Stark shift of acetyl isocyanate at 2 kV/cm

Treat acetyl isocyanate (SMILES CC(=O)N=C=O), with the dihedral O–C–N–C near 0°, as a rigid rotor with principal axes a, b and c, ignoring nuclear spin and any torsion or inversion (whose tunnelling can average away a component of a real dipole). Its calculated dipole (B3LYP/def2-SVPD) is 1.56 D along the a axis and 2.38 D along the b axis. With no angular momentum about the field, a state is a function of the field's direction n = (x, y, z) in the frame (a, b, c). In GHz, with its rounded rotational constants, a coupling of 0.5034 per D·kV/cm and L = −i n×∇ on the unit sphere,

H = 10.7 L_x² + 2.13 L_y² + 1.8 L_z² − 1.57x − 2.4y.

Bound its lowest eigenvalue E, and how well 2 kV/cm orients the dipole. All claims are about this model, not about experiment.

Bounds, including derived ones and any figure marked "at least", are rounded outwards (lower ones down, upper ones up), and the field term's minimum is rounded down. Gaps and percentages come from the printed bounds.

The field term alone gives E ≥ −2.86791. To use the kinetic energy, take Barta's bound E ≥ min Hψ/ψ with ψ = exp(k·n). The linear part of this local energy is (3.93k_x − 1.57)x + (12.5k_y − 2.4)y, when k_z = 0, and the rest is −10.7(n×k)_x² − 2.13(n×k)_y² − 1.8(n×k)_z². Cancelling the linear part, with k ≈ (0.399, 0.192, 0), proves E ≥ −0.735. The better choice k = (0.3, 0.17, 0) has

Hψ/ψ ≈ −0.391x − 0.275y − 0.052x² + 0.1836xy − 0.162y² − 0.5009z².

Add 0.501(x² + y² + z² − 1), which is zero, and complete the squares:

0.449(x + 0.2045y − 0.4354)² + 0.3202(y − 0.3046)² + 7×10⁻⁵ z² − 0.6158.

Done in exact fractions, this gives E ≥ −0.616.

From above, k = (0.37, 0.19, 0) has |⟨n⟩| = coth 2|k| − 1/(2|k|) = 0.265285, with |k| = 0.415933, and energy (0.265285/0.415933)(1.965·0.37² + 6.25·0.19² − 1.57·0.37 − 2.4·0.19). Hence E ≤ −0.3458.

For a convergent ladder, keep the spherical harmonics up to J, and within the rest replace the field term by its minimum, about −2.86791. That lowers H and leaves only shell J + 1 coupled; higher shells lie above 1.8(J + 2)(J + 3) − 2.86791. At J = 0 the coupled levels solve E = −1.57²/[3(1.062 − E)] − 2.4²/[3(9.632 − E)], the rest of shell 1 lies at 9.962, and the bound is the least of all these.

J | lower | Ritz (upper) | gap/|E| | time
0 | −0.67 | 0 | 193% | 4 ms
1 | −0.3484 | −0.3418 | 1.9% | 4 ms
2 | −0.347364 | −0.347346 | 0.0052% | 4 ms
3 | −0.34736257 | −0.34736254 | 8.6×10⁻⁶% | 5 ms

So the exponentials miss E by 77% from below and 0.45% from above, and the ladder passes them at J = 1 and J = 2. Second-order perturbation theory, −(1.57²/3.93 + 2.4²/12.5)/3 = −0.3627, is too low by at least 0.015. Harmonic libration about the field, with quanta 3.213 and 6.829, gives half their sum less 2.86791, or 2.1531, too high by at least 2.5. Taken alone, the dipole along a gives [−0.20155, −0.20154] and the dipole along b gives [−0.15246, −0.15245]; their sum is too low by at least 0.0066.

E is concave in the field, and its slope against the relative field is −√(1.57² + 2.4²)⟨cos⟩, for the angle between dipole and field. At 1.98 and 2.02 kV/cm it is at least −0.340721 and −0.354062, against at most −0.347362 midway. So (−0.340721 + 0.347362)/0.01 ≤ √(1.57² + 2.4²)⟨cos⟩ ≤ (−0.347362 + 0.354062)/0.01, and for acetyl isocyanate ⟨cos⟩ lies in [0.2315, 0.2337]. The last Ritz state has ⟨n⟩ = (0.24, 0.121, 0), uncertified, for a dipole along (0.547, 0.837, 0). The next eigenvalue of this H, 3.93 above E without a field, lies in [3.967593, 3.967595] by the last row's matrices, which is 4.31495 to 4.31496 above it.

Gaps and ratios use the printed bounds unless stated. Intermediate decimals and uncertified values are each rounded from full precision, but the libration estimate uses the printed ones. The comparisons with E use the table's best bounds, which are tighter than the worked exponentials'.